Two-sided bounds for a Dirac particle in a Coulomb potential with a Gaussian well

In the continuum in three dimensions (ħ = c = 1, unit mass), the radial Dirac equations are G′ + κG/r = (1 + E − V)F and F′ − κF/r = (1 − E + V)G, with V = −0.3/r − 0.3e^(−0.05r²). The less singular solution is taken at r = 0. Bound the lowest level above −1 for κ = −1 (1s1/2), κ = −2 (2p3/2) and κ = 1 (2p1/2). Errors are relative to the binding energy 1 − E.

Bounds are rounded outwards (lower ones down, upper ones up). Errors come from the printed numbers.

Eliminating F shows that Q = ∫[(G′ + κG/r)²/(1 + E − V) + (1 − E + V)G²] dr vanishes on an eigenfunction. Its denominator is positive for E > −1, as V ≤ 0. Completing the square with any guess y(r) for −F/G gives Q ≥ ∫(1 + y²)(L − E)G² dr, where L = V + (1 − y² + y′ − 2κy/r)/(1 + y²). So E ≥ inf L. Since Q falls as E rises, any G with Q < 0 at a trial energy under 1 puts a level below it (Talman's minimax). Averages are taken in G². From a simple start, and with coefficients from convex optimization, each step adds the term that does best and can be rounded and proved in interval arithmetic, with near ties going to the shorter formula. A few of the others, picked by rank, are compared with it, using unrounded and uncertified optima. The tables give L at a few radii, the lower bound's error, and the time to round and prove it. Errors are measured from the middle of a validated node count's interval.

Take κ = −1 (1s1/2).
1. With y = 0.25, L = V + (0.9375 + 0.5/r)/1.0625 ≥ 0.721, tightest at r ≈ 1.9.
2. Adding r/(100 + r²) removes 86% of the error. That gain would be 89% as large with r e^(−0.1r) and 34% with e^(−0.1r). With y = 0.154 + 4.8r/(100 + r²), y′ + 2y/r = 0.308/r + 4.8(300 + r²)/(100 + r²)² and L ≥ 0.7623, tightest at r ≈ 1.9.
3. Adding 1/(10 + r) removes 77% of the error. That gain would be 56% as large with e^(−0.2r) and 4.2% with r/(1 + r). With y = −0.36 + 9.5r/(100 + r²) + 5.136/(10 + r), y′ + 2y/r = −0.72/r + 9.5(300 + r²)/(100 + r²)² + 5.136(20 + r)/(r(10 + r)²) and L ≥ 0.7674, tightest at r ≈ 2.5.
4. Adding r e^(−r) removes 65% of the error. That gain would be 96% as large with r/√(1 + r²) and 66% with r/(5 + r). With y = −0.36 + 9.48r/(100 + r²) + 5.16/(10 + r) − 0.0099r e^(−r), y′ + 2y/r = −0.72/r + 9.48(300 + r²)/(100 + r²)² + 5.16(20 + r)/(r(10 + r)²) + 0.0099(r − 3)e^(−r) and L ≥ 0.76839, tightest at r ≈ 2.8.
A node count gives 0.768925 < E < 0.768926.
step | L(0.4) | L(1.2) | L(2.3) | L(3.8) | L(6) | error | time
1 | 1.011 | 0.745 | 0.726 | 0.782 | 0.861 | 21% | 10 ms
2 | 0.7812 | 0.7661 | 0.7631 | 0.7752 | 0.7866 | 2.9% | 90 ms
3 | 0.7751 | 0.7702 | 0.7675 | 0.7689 | 0.7698 | 0.66% | 0.3 s
4 | 0.76913 | 0.76924 | 0.76855 | 0.76903 | 0.76933 | 0.23% | 0.4 s
G = r e^(−0.58r) has ⟨V⟩ ≈ −0.385665 and ⟨0.58²/(1.7716 − V)⟩ ≈ 0.157209, whose sum is below −0.2284, so E ≤ 0.7716 (1.2%). G = r e^(−0.667√(r² + 1.44)) has ⟨V⟩ ≈ −0.383427 and ⟨(0.667r/√(1.44 + r²))²/(1.7701 − V)⟩ ≈ 0.153445, whose sum is below −0.2299, so E ≤ 0.7701 (0.51%). The Schrödinger equation gives about 0.77530, rest mass included, which these bounds exclude even without the node count.

Take κ = −2 (2p3/2).
1. With y = 0.23, L = V + (0.9471 + 0.92/r)/1.0529 ≥ 0.899, tightest at r ≈ 3.2 and ∞.
2. Adding r/(25 + r²) removes 53% of the error. That gain would be 94% as large with r e^(−0.2r). With y = 0.08 + 1.8r/(25 + r²), y′ + 4y/r = 0.32/r + 1.8(125 + 3r²)/(25 + r²)² and L ≥ 0.9165, tightest at r ≈ 4.0.
3. Adding r/(100 + r²) removes 56% of the error. That gain would be 90% as large with r e^(−r). With y = 0.076 + r/(25 + r²) + 2.2r/(100 + r²), y′ + 4y/r = 0.304/r + (125 + 3r²)/(25 + r²)² + 2.2(500 + 3r²)/(100 + r²)² and L ≥ 0.9251, tightest at r ≈ 3.6.
A node count gives 0.931966 < E < 0.931967.
step | L(1) | L(2.7) | L(4.4) | L(6.7) | L(10) | error | time
1 | 1.1879 | 0.9037 | 0.9160 | 0.9534 | 0.9549 | 48% | 20 ms
2 | 1.0175 | 0.9329 | 0.9177 | 0.9384 | 0.9495 | 23% | 70 ms
3 | 0.9690 | 0.9298 | 0.9276 | 0.9377 | 0.9307 | 10% | 0.2 s
G = r² e^(−0.52r) has ⟨V⟩ ≈ −0.194289 and ⟨0.52²/(1.9332 − V)⟩ ≈ 0.127479, whose sum is below −0.0668, so E ≤ 0.9332 (1.8%). G = r^2.36 e^(−0.617r) has ⟨V⟩ ≈ −0.1986435 and ⟨(0.36/r − 0.617)²/(1.93218 − V)⟩ ≈ 0.1308218, whose sum is below −0.06782, so E ≤ 0.93218 (0.31%).

Take κ = 1 (2p1/2).
1. With y = −0.3, L = V + (0.91 + 0.6/r)/1.09 ≥ 0.713, tightest at r ≈ 2.2.
2. Adding e^(−0.5r) removes 93% of the error. That gain would be 96% as large with r/√(4 + r²). With y = 0.13 − 1.38e^(−0.5r), y′ − 2y/r = −0.26/r + 0.69(4 + r)e^(−0.5r)/r and L ≥ 0.9032, tightest at r ≈ 4.8.
3. Adding r/(0.04 + r²) removes 65% of the error. That gain would be 94% as large with 1/(0.2 + r). With y = 0.21 − 0.7e^(−0.5r) − 0.783r/(0.04 + r²), y′ − 2y/r = −0.42/r + 0.35(4 + r)e^(−0.5r)/r + 19.575(1 + 75r²)/(1 + 25r²)² and L ≥ 0.9125, tightest at r ≈ 4.0.
A node count gives 0.917429 < E < 0.917430.
step | L(0.9) | L(2.3) | L(3.9) | L(6.1) | L(10) | error | time
1 | 0.825 | 0.713 | 0.759 | 0.829 | 0.858 | 248% | 10 ms
2 | 1.0069 | 0.9107 | 0.9057 | 0.9073 | 0.9200 | 17% | 0.1 s
3 | 0.9196 | 0.9201 | 0.9126 | 0.9210 | 0.9212 | 6.0% | 0.2 s
G = r² e^(−0.57r) has ⟨V⟩ ≈ −0.2168079 and ⟨(3/r − 0.57)²/(1.91824 − V)⟩ ≈ 0.1350411, whose sum is below −0.08176, so E ≤ 0.91824 (0.98%). G = r² e^(−0.616√(r² + 2.25)) has ⟨V⟩ ≈ −0.2171296 and ⟨(3/r − 0.616r/√(2.25 + r²))²/(1.9178 − V)⟩ ≈ 0.1349283, whose sum is below −0.0822, so E ≤ 0.9178 (0.45%).

Without the node counts, the best bounds above put E(−2) − E(−1) between 0.1550 and 0.1638, and E(1) − E(−2) between −0.020 and −0.007, which fixes the sign of this spin–orbit splitting.